A ladder of bounds on the lowest ¹Σ⁺, ³Σ⁺ and ³Π levels of LiHeH₂⁵⁺ (line, R = 0.8 bohr)

Two electrons move in the continuum around fixed nuclei: Li, H(1), He and H(2) lie on a line in that order, with spacing R, where R = 0.8. In atomic units Ĥ = h₁ + h₂ + 1/r₁₂, with h = −∇²/2 − 3/r_Li − 1/r_H(1) − 2/r_He − 1/r_H(2). Energies omit the nuclear repulsion, 2·2/0.8 + 3/0.8 + 1/1.6 + 6/1.6 + 3/2.4 = 14.375. The point group is C∞v, of whose rotations about the z axis only multiples of 45° are used to sort the states. In each of the sectors ¹Σ⁺ (totally symmetric), ³Σ⁺ and ³Π (transforming like x), the levels are E₀ ≤ E₁ ≤ …, with each multiplet counted once. Enclose E₀.

Bounds are rounded outwards (lower ones and ρ down, upper ones up). Percentage gaps come from the printed numbers.

The simplest bound unites the centres. With the hydrogen-like g_A = −∇²/2 − 7/r_A, h = (3/7)g_Li + (1/7)g_H(1) + (2/7)g_He + (1/7)g_H(2), so dropping the repulsion and filling each g's shells gives at least −49 for singlets (1s²) and −30.625 for triplets (1s 2s). The states of h below −1.57 are counted by the eigenvalues above 1 of its Birman–Schwinger kernel. Expanding that in 1540 Sturmians, with a bound on the rest, shows that eigenvalue number 19 is at most 0.974, so there are only 18: 8×σ + 4×π + δ. Gaussian orbitals |i⟩ approximate those, and 3×π + 5×σ + δ more allow for correlation. Bounds on their residuals prove h ≥ Σ eᵢ|i⟩⟨i| − 1.57(1 − P), where P projects on all 31. These are the main ones used below, with their radius about the centre of charge, their mean inverse distance from each kind of centre (which shows where they sit) and their e:

orbital | √⟨r²⟩ | ⟨1/r_Li⟩ | ⟨1/r_H(1)⟩ | ⟨1/r_He⟩ | ⟨1/r_H(2)⟩ | e
1σ | 0.946 | 2.73 | 1.50 | 0.79 | 0.48 | −7.608
2σ | 0.966 | 1.01 | 1.27 | 2.10 | 1.08 | −6.120
3σ | 1.32 | 1.00 | 1.28 | 1.10 | 1.17 | −3.865
1π | 1.33 | 0.85 | 0.95 | 0.79 | 0.56 | −3.631
4σ | 1.9 | 0.80 | 0.70 | 0.63 | 0.45 | −2.938
5σ | 2.1 | 0.67 | 0.67 | 0.85 | 0.71 | −2.663
2π | 1.8 | 0.70 | 0.68 | 0.73 | 0.64 | −2.646
3π | 2.7 | 0.47 | 0.53 | 0.47 | 0.39 | −1.928

¹Σ⁺ has 13·14/2 (σ⊗σ) + 7·8/2 (π⊗π) + 2·3/2 (δ⊗δ) = 122 configurations. ³Σ⁺ has 13·12/2 (σ⊗σ) + 7·6/2 (π⊗π) + 2·1/2 (δ⊗δ) = 100 configurations. ³Π has 13·7 (σ⊗π) + 7·2 (π⊗δ) = 105 configurations. Without repulsion a configuration has its bare energy, the sum of its e. A state with an electron outside P is only known to lie above −7.608 − 1.57 = −9.178, a ceiling on every bound from these orbitals. Bazley's projection restores part of the repulsion: by Cauchy–Schwarz, 1/r₁₂ is at least the operator that is (Q r₁₂ Q)⁻¹ on a set Q of configurations and 0 elsewhere, so that replacement lowers every level.

Alone in Q, a configuration is lifted by 1/⟨r₁₂⟩, which is less than its true ⟨1/r₁₂⟩, while the others stay at their bare energies. The lowest few are:

sector | configuration | bare | ⟨r₁₂⟩ | bare + 1/⟨r₁₂⟩ | ⟨1/r₁₂⟩
¹Σ⁺ | (1σ)² | −7.608 − 7.608 = −15.216 | 0.8143 | −13.99 | 1.71
¹Σ⁺ | 1σ 2σ | −7.608 − 6.120 = −13.728 | 1.302 | −12.96 | 1.11
¹Σ⁺ | (2σ)² | −6.120 − 6.120 = −12.240 | 1.080 | −11.31 | 1.33
¹Σ⁺ | 1σ 3σ | −7.608 − 3.865 = −11.473 | 1.541 | −10.82 | 1.04
³Σ⁺ | 1σ 2σ | −7.608 − 6.120 = −13.728 | 1.579 | −13.09 | 0.713
³Σ⁺ | 1σ 3σ | −7.608 − 3.865 = −11.473 | 1.640 | −10.86 | 0.768
³Σ⁺ | 1σ 4σ | −7.608 − 2.938 = −10.546 | 1.810 | −9.99 | 0.642
³Σ⁺ | 1σ 5σ | −7.608 − 2.663 = −10.271 | 2.119 | −9.80 | 0.596
³Π | 1σ 1π | −7.608 − 3.631 = −11.239 | 1.508 | −10.58 | 0.779
³Π | 1σ 2π | −7.608 − 2.646 = −10.254 | 1.893 | −9.73 | 0.644
³Π | 2σ 1π | −6.120 − 3.631 = −9.751 | 1.606 | −9.13 | 0.725
³Π | 1σ 3π | −7.608 − 1.928 = −9.536 | 2.634 | −9.16 | 0.465

With Q made of all configurations of the lowest orbitals (21 s in all), each sector's first two levels are bounded as follows:

orbitals | size of Q in ¹Σ⁺ | E₀ ≥ | E₁ ≥ | size of Q in ³Σ⁺ | E₀ ≥ | E₁ ≥ | size of Q in ³Π | E₀ ≥ | E₁ ≥
1 | 1 | −13.988 | −13.728 | 0 | −13.728 | −11.473 | 0 | −11.239 | −10.254
2 | 3 | −13.957 | −12.851 | 1 | −13.095 | −11.473 | 0 | −11.239 | −10.254
3 | 6 | −13.946 | −12.800 | 3 | −13.065 | −10.836 | 0 | −11.239 | −10.254
5 | 7 | −13.940 | −12.800 | 3 | −13.065 | −10.836 | 3 | −10.575 | −10.254
7 | 16 | −13.914 | −12.786 | 10 | −13.059 | −10.814 | 5 | −10.569 | −10.254
12 | 25 | −13.906 | −12.772 | 16 | −13.055 | −10.796 | 14 | −10.555 | −9.700
18 | 47 | −13.899 | −12.769 | 34 | −13.053 | −10.793 | 36 | −10.540 | −9.689
25 | 69 | −13.877 | −12.757 | 52 | −13.047 | −10.787 | 66 | −10.521 | −9.669
31 | 122 | −13.817 | −12.693 | 100 | −13.038 | −10.756 | 105 | −10.512 | −9.655

For a normalized ψ of K symmetrized correlated Gaussians, λ = ⟨Ĥ⟩ is an upper bound and r = (Ĥ − λ)ψ is the residual. If λ < ρ ≤ E₁, then (Ĥ − E₀)(Ĥ − ρ) ≥ 0, which gives Temple's E₀ ≥ λ − ‖r‖²/(ρ − λ). Even with half its kinetic energy, h is certified to stay above −13.4. So with T the electrons' kinetic energy and any s > 0, Ĥ + c ≥ (T + s)/2 for c = 26.8 + s/2. Dividing the product by Ĥ + c discounts the residual's short wavelengths, and gives the weighted bound E₀ ≥ λ − μ(ρ + c)/(ρ − λ) for a certified μ ≥ 2⟨r|(T + s)⁻¹|r⟩. Both norms are rounded up far enough to cover the rounding of λ.

¹Σ⁺ has ρ = −12.693, s = 5 and c = 29.3:

K | λ | ‖r‖² | μ | Temple's bound | weighted bound | seconds
4 | −13.488 | 30.1 | 0.446 | −51.4 | −22.805 | 0.2
8 | −13.659 | 20.7 | 0.161 | −35.1 | −16.427 | 0.5
16 | −13.714 | 12.5 | 0.0519 | −26.0 | −14.559 | 1.0
32 | −13.733 | 6.23 | 0.00992 | −19.73 | −13.892 | 2.2
64 | −13.7376 | 2.87 | 0.00138 | −16.49 | −13.7596 | 5.0
128 | −13.73809 | 0.948 | 0.000137 | −14.646 | −13.74027 | 14
256 | −13.738136 | 0.434 | 1.14×10⁻⁵ | −14.154 | −13.738318 | 54

In the last row ρ − λ = 1.045136, so the weighted bound subtracts 1.14×10⁻⁵·16.607/1.045136 ≤ 0.000182.

³Σ⁺ has ρ = −10.756, s = 5 and c = 29.3:

K | λ | ‖r‖² | μ | Temple's bound | weighted bound | seconds
4 | −12.841 | 22.7 | 0.272 | −23.8 | −15.261 | 0.1
8 | −12.958 | 17.5 | 0.120 | −20.91 | −13.969 | 0.3
16 | −13.009 | 9.92 | 0.0354 | −17.42 | −13.301 | 0.7
32 | −13.0223 | 6.15 | 0.00787 | −15.74 | −13.0867 | 1.4
64 | −13.02523 | 2.46 | 0.00101 | −14.11 | −13.03349 | 3.5
128 | −13.025604 | 1.03 | 8.88×10⁻⁵ | −13.480 | −13.026330 | 12
256 | −13.0256341 | 0.385 | 9.13×10⁻⁶ | −13.196 | −13.0257087 | 46

In the last row ρ − λ = 2.2696341, so the weighted bound subtracts 9.13×10⁻⁶·18.544/2.2696341 ≤ 0.0000746.

³Π has ρ = −9.655, s = 5 and c = 29.3 (its Gaussians also reach ³Φ, which Bazley's bound puts above −9.178):

K | λ | ‖r‖² | μ | Temple's bound | weighted bound | seconds
4 | −10.350 | 13.8 | 0.168 | −30.3 | −15.099 | 0.2
8 | −10.452 | 10.7 | 0.0722 | −23.9 | −12.232 | 0.5
16 | −10.484 | 6.20 | 0.0258 | −17.97 | −11.096 | 1.3
32 | −10.495 | 3.49 | 0.00536 | −14.65 | −10.621 | 2.8
64 | −10.4980 | 1.94 | 0.000963 | −12.80 | −10.5205 | 7.5
128 | −10.49844 | 0.947 | 0.000183 | −11.63 | −10.50271 | 24
256 | −10.498499 | 0.407 | 3.59×10⁻⁵ | −10.982 | −10.499336 | 86

In the last row ρ − λ = 0.843499, so the weighted bound subtracts 3.59×10⁻⁵·19.645/0.843499 ≤ 0.000837.

Here are the lower bounds together. In brackets is each one's gap to the best upper bound, relative to the ionization energy (the ion's ground energy, from a separate trial function, less this level's upper bound: −7.604 + 13.738 = 6.134 for ¹Σ⁺, −7.604 + 13.025 = 5.421 for ³Σ⁺, −7.604 + 10.498 = 2.894 for ³Π).

method | ¹Σ⁺ | ³Σ⁺ | ³Π
united centres | −49 (575%) | −30.625 (325%) | −30.625 (695%)
bare | −15.216 (24%) | −13.728 (13%) | −11.239 (26%)
Bazley, one configuration | −13.988 (4.1%) | −13.095 (1.3%) | −10.576 (2.7%)
Bazley, 31 orbitals | −13.817 (1.3%) | −13.038 (0.23%) | −10.512 (0.47%)
Temple | −14.154 (6.8%) | −13.196 (3.1%) | −10.982 (17%)
weighted | −13.738318 (0.0030%) | −13.0257087 (0.0014%) | −10.499336 (0.029%)
E₀ ∈ | [−13.738318, −13.738136] | [−13.0257087, −13.0256341] | [−10.499336, −10.498499]

³Σ⁺ − ¹Σ⁺ is in [0.7124273, 0.7126839], and the first row whose bound on ³Σ⁺ proves that order is "bare". ³Π − ¹Σ⁺ is in [3.238800, 3.239819], and the first row whose bound on ³Π proves that order is "bare". Adding 14.375 for the centres puts ¹Σ⁺ above 0.636, at least 7.858 above separated ground-state Li⁺ + He²⁺ + H⁺ + H⁺ (at most −(3 − 5/16)² ≤ −7.222, by a screened 1s² trial function). Adding 14.375 for the centres puts ³Σ⁺ above 1.349, at least 7.849 above separated ground-state Li²⁺ + He⁺ + H⁺ + H⁺ (−9/2 − 2 = −6.5). The lowest triplet is ³Σ⁺, as the same methods give ³Π ≥ −10.499336, ³Δ ≥ −9.265 and at least −9.178 in every other sector. The last trial functions have these means, which are not bounds (Σ runs over the electrons, and equivalent centres are averaged):

state | kinetic energy | r₁₂ | 1/r₁₂ | Σ1/r_Li | Σ1/r_H(1) | Σ1/r_He | Σ1/r_H(2)
¹Σ⁺ | 6.711 | 1.11 | 1.229 | 4.457 | 3.039 | 2.059 | 1.152
³Σ⁺ | 7.487 | 1.65 | 0.676 | 3.701 | 2.661 | 2.907 | 1.609
³Π | 5.776 | 1.68 | 0.693 | 3.449 | 2.362 | 1.595 | 1.069